Sharing the field among bonds: the XYZ model in a field on a graph of six sites and seven bonds

Each site has a spin ½ with Pauli matrices X, Y, Z, and a string is a product of these. Enclose the lowest eigenvalue E₀ of
  (a) H = −3X₁X₂ − Y₁Y₂ − 5X₂X₃ − 3X₃X₄ − Y₃Y₄ − 3X₃X₅ − Y₃Y₅ − 2X₃X₆ − 5X₄X₆ − Y₄Y₆ − 5X₅X₆ − Y₅Y₆ − 8Z₁ − 6Z₂ − 6Z₃ − 3Z₄ − 3Z₅ − 8Z₆
  (b) H = −3X₁X₂ + Y₁Y₂ + Z₁Z₂ − 3X₂X₃ − Y₂Y₃ + 2Z₂Z₃ − 3X₃X₄ − Y₃Y₄ − Z₃Z₄ − 3X₃X₅ − Y₃Y₅ − Z₃Z₅ − 3X₃X₆ − Y₃Y₆ − Z₃Z₆ − 4X₄X₆ − 2Y₄Y₆ + Z₄Z₆ − 4X₅X₆ − 2Y₅Y₆ + Z₅Z₆ − 8Z₁ − 8Z₂ − 4Z₃ − 3Z₄ − 3Z₅ − 3Z₆

Bounds are rounded outwards (lower ones down, upper ones up). Percentages come from the rounded numbers as printed.

(a) Giving each term its own lowest eigenvalue, E₀ ≥ −65. On one bond, ZZ = q = ±1 is conserved, so YY = −qXX and the second Z is q times the first. That leaves two anticommuting strings, so xXX + yYY + zZZ with fields −b and −b′ has the lowest level qz − √((x − qy)² + (b + qb′)²), listed below for q = 1 and then −1. Each site's field may be divided among its bonds so as to raise the total. Split H into the left sides of
  −3X₁X₂ − Y₁Y₂ − 8Z₁ − (1/2)Z₂ ≥ min(−√(2² + (17/2)²), −√(4² + (15/2)²)) = −√305/2
  −5X₂X₃ − (11/2)Z₂ ≥ min(−√(5² + (11/2)²), −√(5² + (11/2)²)) = −√221/2
  −3X₃X₄ − Y₃Y₄ − 3Z₃ − Z₄ ≥ min(−√(2² + 4²), −√(4² + 2²)) = −2√5
  −3X₃X₅ − Y₃Y₅ − (3/2)Z₃ − 2Z₅ ≥ min(−√(2² + (7/2)²), −√(4² + (1/2)²)) = −√65/2
  −2X₃X₆ − (3/2)Z₃ − (1/2)Z₆ ≥ min(−√(2² + 2²), −√(2² + 1²)) = −2√2
  −5X₄X₆ − Y₄Y₆ − 2Z₄ − (5/2)Z₆ ≥ min(−√(4² + (9/2)²), −√(6² + (1/2)²)) = −√145/2
  −5X₅X₆ − Y₅Y₆ − Z₅ − 5Z₆ ≥ min(−√(4² + 6²), −√(6² + 4²)) = −2√13
So E₀ ≥ −40.7288.

For an upper bound, take these blocks side by side (unnormalized, with Z = 1 on ↑):
  7|↑⟩ − |↓⟩ on site 1, with ⟨X₁⟩ = −7/25, ⟨Y₁⟩ = 0, ⟨Z₁⟩ = 24/25
  4|↑↑⟩ − 2|↑↓⟩ − |↓↑⟩ + |↓↓⟩ on sites 2 and 3, with ⟨X₂⟩ = −6/11, ⟨Y₂⟩ = ⟨Y₃⟩ = 0, ⟨Z₂⟩ = 9/11, ⟨X₃⟩ = −9/11, ⟨Z₃⟩ = ⟨X₂X₃⟩ = 6/11
  6|↑↑⟩ − 3|↑↓⟩ − 4|↓↑⟩ + 2|↓↓⟩ on sites 4 and 6, with ⟨X₄⟩ = −12/13, ⟨Y₄⟩ = ⟨Y₆⟩ = ⟨Y₄Y₆⟩ = 0, ⟨Z₄⟩ = 5/13, ⟨X₆⟩ = −4/5, ⟨Z₆⟩ = 3/5, ⟨X₄X₆⟩ = 48/65
  3|↑⟩ − 2|↓⟩ on site 5, with ⟨X₅⟩ = −12/13, ⟨Y₅⟩ = 0, ⟨Z₅⟩ = 5/13
A term's mean is the product of its parts' means in the blocks. This gives ⟨H⟩ = −3·(−7/25)·(−6/11) − 5·(6/11) − 3·(−9/11)·(−12/13) − 3·(−9/11)·(−12/13) − 2·(−9/11)·(−4/5) − 5·(48/65) − 5·(−12/13)·(−4/5) − 8·(24/25) − 6·(9/11) − 6·(6/11) − 3·(5/13) − 3·(5/13) − 8·(3/5) ≤ −39.3801.

Hence −40.7288 ≤ E₀ ≤ −39.3801, a gap of 3.4% of the trial energy's depth below the spectrum's mean (at 0). Numerically (uncertified) E₀ ≈ −39.6414, so the lower bound has 81% of the slack.

(b) Term by term, E₀ ≥ −69. Split H into the left sides of
  −3X₁X₂ + Y₁Y₂ + Z₁Z₂ − 8Z₁ − (5/2)Z₂ ≥ min(1 − √(4² + (21/2)²), −1 − √(2² + (11/2)²)) = 1 − √505/2
  −3X₂X₃ − Y₂Y₃ + 2Z₂Z₃ − (11/2)Z₂ − 3Z₃ ≥ min(2 − √(2² + (17/2)²), −2 − √(4² + (5/2)²)) = 2 − √305/2
  −3X₃X₄ − Y₃Y₄ − Z₃Z₄ − (1/2)Z₄ ≥ min(−1 − √(2² + (1/2)²), 1 − √(4² + (1/2)²)) = −1 − √17/2
  −3X₃X₅ − Y₃Y₅ − Z₃Z₅ − (1/2)Z₅ ≥ −1 − √17/2
  −3X₃X₆ − Y₃Y₆ − Z₃Z₆ − Z₃ + (1/2)Z₆ ≥ min(−1 − √(2² + (1/2)²), 1 − √(4² + (3/2)²)) = 1 − √73/2
  −4X₄X₆ − 2Y₄Y₆ + Z₄Z₆ − (5/2)Z₄ − 2Z₆ ≥ min(1 − √(2² + (9/2)²), −1 − √(6² + (1/2)²)) = −1 − √145/2
  −4X₅X₆ − 2Y₅Y₆ + Z₅Z₆ − (5/2)Z₅ − (3/2)Z₆ ≥ min(1 − √(2² + 4²), −1 − √(6² + 1²)) = −1 − √37
So E₀ ≥ −√17 − √37 − √73/2 − √145/2 − √305/2 − √505/2 ≥ −40.4669.

For an upper bound, take these blocks side by side:
  7|↑↑↑⟩ + 5|↑↑↓⟩ + 2|↑↓↑⟩ + |↑↓↓⟩ + |↓↓↑⟩ + |↓↓↓⟩ on sites 1, 2 and 3, with ⟨Z₁⟩ = 77/81, ⟨Z₂⟩ = 67/81, ⟨X₃⟩ = 76/81, ⟨Y₃⟩ = 0, ⟨Z₃⟩ = 1/3, ⟨X₁X₂⟩ = 8/27, ⟨Y₁Y₂⟩ = −8/27, ⟨Z₁Z₂⟩ = 71/81, ⟨X₂X₃⟩ = 34/81, ⟨Y₂Y₃⟩ = 2/27, ⟨Z₂Z₃⟩ = 7/27
  3|↑↑↑⟩ + 4|↑↑↓⟩ + 3|↑↓↑⟩ + 2|↑↓↓⟩ + 3|↓↑↑⟩ + 2|↓↑↓⟩ + 2|↓↓↑⟩ + |↓↓↓⟩ on sites 4, 5 and 6, with ⟨X₄⟩ = ⟨X₅⟩ = ⟨X₄X₆⟩ = ⟨X₅X₆⟩ = 25/28, ⟨Y₄⟩ = ⟨Y₅⟩ = ⟨Y₆⟩ = 0, ⟨Z₄⟩ = ⟨Z₅⟩ = 5/14, ⟨X₆⟩ = 13/14, ⟨Z₆⟩ = 3/28, ⟨Y₄Y₆⟩ = ⟨Y₅Y₆⟩ = 1/4, ⟨Z₄Z₆⟩ = ⟨Z₅Z₆⟩ = −5/28
This gives ⟨H⟩ = −3·(8/27) − 8/27 + 71/81 − 3·(34/81) − 2/27 + 2·(7/27) − 3·(76/81)·(25/28) − (1/3)·(5/14) − 3·(76/81)·(25/28) − (1/3)·(5/14) − 3·(76/81)·(13/14) − (1/3)·(3/28) − 4·(25/28) − 2·(1/4) − 5/28 − 4·(25/28) − 2·(1/4) − 5/28 − 8·(77/81) − 8·(67/81) − 4·(1/3) − 3·(5/14) − 3·(5/14) − 3·(3/28) ≤ −35.5573.

Hence −40.4669 ≤ E₀ ≤ −35.5573, a gap of 14% of the trial energy's depth below the spectrum's mean (at 0). Numerically E₀ ≈ −36.2002, so the lower bound has 87% of the slack.